The lowest band of a two-dimensional electron in a reversing magnetic field

H = −∂²/∂x² + (−i∂/∂y − A(x))² acts in the continuum plane. The field B = A′ is −1 for x < 0, −2 for 0 < x < 2, 0.5 for 2 < x < 2.5 and 1 for x > 2.5, and A(0) = 0. Enclose E, the bottom of the spectrum.

Bounds are rounded outwards (lower ones down, upper ones up), and the least values of G and the parabolas' minima are rounded down. Gaps come from the printed numbers.

Here A = −x, −2x, ½x − 5 and x − 6.25 in turn. For ψ = e^(iky)f(x), the potential for f is (A − k)², with lowest level E(k). The commutator of the two velocities gives H ≥ −B ≥ −1. Dropping the field altogether gives 0.

From above, take f = 5x − x² on 0 < x < 5, and 0 elsewhere.
x | ∫f² | ∫f′² | ∫Af² | ∫A²f²
0 to 2 | 496/15 | 62/3 | −280/3 | 6016/21
2 to 2.5 | 1141/60 | 1/6 | −56569/768 | ≈285.397
2.5 to 5 | 625/12 | 125/6 | −59375/384 | 2546875/5376
The best k is ⟨A⟩ ≈ −3.08749, with energy 0.4000 + 10.0380 − 9.5326, so E ≤ 0.906.

At k = −3.2, for any continuous F, expanding ∫(f′ + Ff)² ≥ 0 bounds E(k) by the least of G = F′ − F² + (A + 3.2)².
x | F | G | least
below 0 | −3.24 + 0.9x | 0.6424 − 0.568x + 0.19x² | 0.642
0 to 0.25 | −3.24 + 1.52x | 1.2624 − 2.9504x + 1.6896x² | 0.630
0.25 to 0.5 | −3.29 + 1.72x | 1.1359 − 1.4824x + 1.0416x² | 0.655
0.5 to 0.75 | −3.31 + 1.76x | 1.0439 − 1.1488x + 0.9024x² | 0.678
0.75 to 1 | −3.28 + 1.72x | 1.2016 − 1.5168x + 1.0416x² | 0.649
1 to 1.25 | −3.2 + 1.64x | 1.64 − 2.304x + 1.3104x² | 0.646
1.25 to 1.5 | −3 + 1.48x | 2.72 − 3.92x + 1.8096x² | 0.647
1.5 to 1.75 | −2.58 + 1.2x | 4.7836 − 6.608x + 2.56x² | 0.631
1.75 to 2 | −1.88 + 0.8x | 7.5056 − 9.792x + 3.36x² | 0.659
2 to 2.25 | −0.76 + 0.24x | 2.9024 − 1.4352x + 0.1924x² | 0.647
2.25 to 2.5 | −1.03 + 0.36x | 2.5391 − 1.0584x + 0.1204x² | 0.645
2.5 to 2.75 | −1.53 + 0.56x | 7.5216 − 4.3864x + 0.6864x² | 0.649
2.75 to 3 | −1.86 + 0.68x | 6.5229 − 3.5704x + 0.5376x² | 0.650
3 to 3.25 | −1.98 + 0.72x | 6.1021 − 3.2488x + 0.4816x² | 0.630
3.25 to 3.5 | −1.98 + 0.72x | 6.1021 − 3.2488x + 0.4816x² | 0.623
3.5 to 3.75 | −1.98 + 0.72x | 6.1021 − 3.2488x + 0.4816x² | 0.630
3.75 to 4 | −1.83 + 0.68x | 6.6336 − 3.6112x + 0.5376x² | 0.651
above 4 | −3.11 + x | 0.6304 + 0.12x | 1.110
So E(−3.2) ≥ 0.623, against an uncertified estimate of 0.753.

Outside −6.5 ≤ k ≤ 2.5, |A − k| ≥ 2.5 for 0 ≤ x ≤ 2.5. Any zero of A − k then has 2.5 magnetic lengths of uniform field on each side. Cut out with Neumann ends, that oscillator starts above 0.98|B|, and the potential is higher everywhere else, so E(k) ≥ 0.98. In between, E(k) − k² is a minimum of functions linear in k, so it's concave and lies above its chords. Fine step potentials bound E(k) at each node:
k | E(k) ≥ | parabola below E back to the last node (rounded) | its minimum
−6.5 | 9.541 | – | –
−3.7 | 0.899 | k² + 7.1136k + 13.5292 | 0.899 at −3.7
−3.3 | 0.756 | k² + 6.6425k + 11.7863 | 0.755 at −3.32
−3.18 | 0.753 | k² + 6.4550k + 11.1675 | 0.750 at −3.23
−3 | 0.774 | k² + 6.2967k + 10.6640 | 0.751 at −3.15
−2.6 | 0.883 | k² + 5.8725k + 9.3915 | 0.769 at −2.94
−2 | 0.987 | k² + 4.7733k + 6.5337 | 0.837 at −2.39
−1.5 | 0.999 | k² + 3.5240k + 4.0350 | 0.930 at −1.76
−1 | 0.999 | k² + 2.5000k + 2.4990 | 0.936 at −1.25
0 | 0.999 | k² + 1.0000k + 0.9990 | 0.749 at −0.50
0.6 | 0.999 | k² − 0.6000k + 0.9990 | 0.909 at 0.30
1.2 | 0.999 | k² − 1.8000k + 1.7190 | 0.909 at 0.90
1.8 | 0.999 | k² − 3.0000k + 3.1590 | 0.909 at 1.50
2.5 | 0.999 | k² − 4.3000k + 5.4990 | 0.876 at 2.15
The weakest stretch, −1 to 0, gives E ≥ 0.749.

Finite elements at k = −3.213 give E ≤ 0.75259. Adding nodes where the bound is weakest, with each E(k) bounded to five places:
nodes | weakest k | lower | gap/max abs(B) | seconds
2 | −1.53 | −16 | 8.4 | 1
4 | −3.30 | −0.8 | 0.78 | 2
7 | −3.50 | 0.52 | 0.12 | 3
11 | −3.26 | 0.706 | 0.023 | 4
16 | −3.15 | 0.75212 | 2.4e-4 | 6
18 | −3.22 | 0.75247 | 6.0e-5 | 6
With 18 nodes, the parabolas stay above the unrounded upper bound outside [−3.23, −3.18], so any minimizing k lies there.

At k = −3.213, ⟨x⟩ ≈ 2.67, ⟨(A − k)²⟩ ≈ 0.363 and E″ ≈ 1.1, and the regions hold 7.3e-5, 0.2200, 0.1995 and 0.5804 of the state (uncertified). The band dips at least 0.247 below the bulk Landau level 1.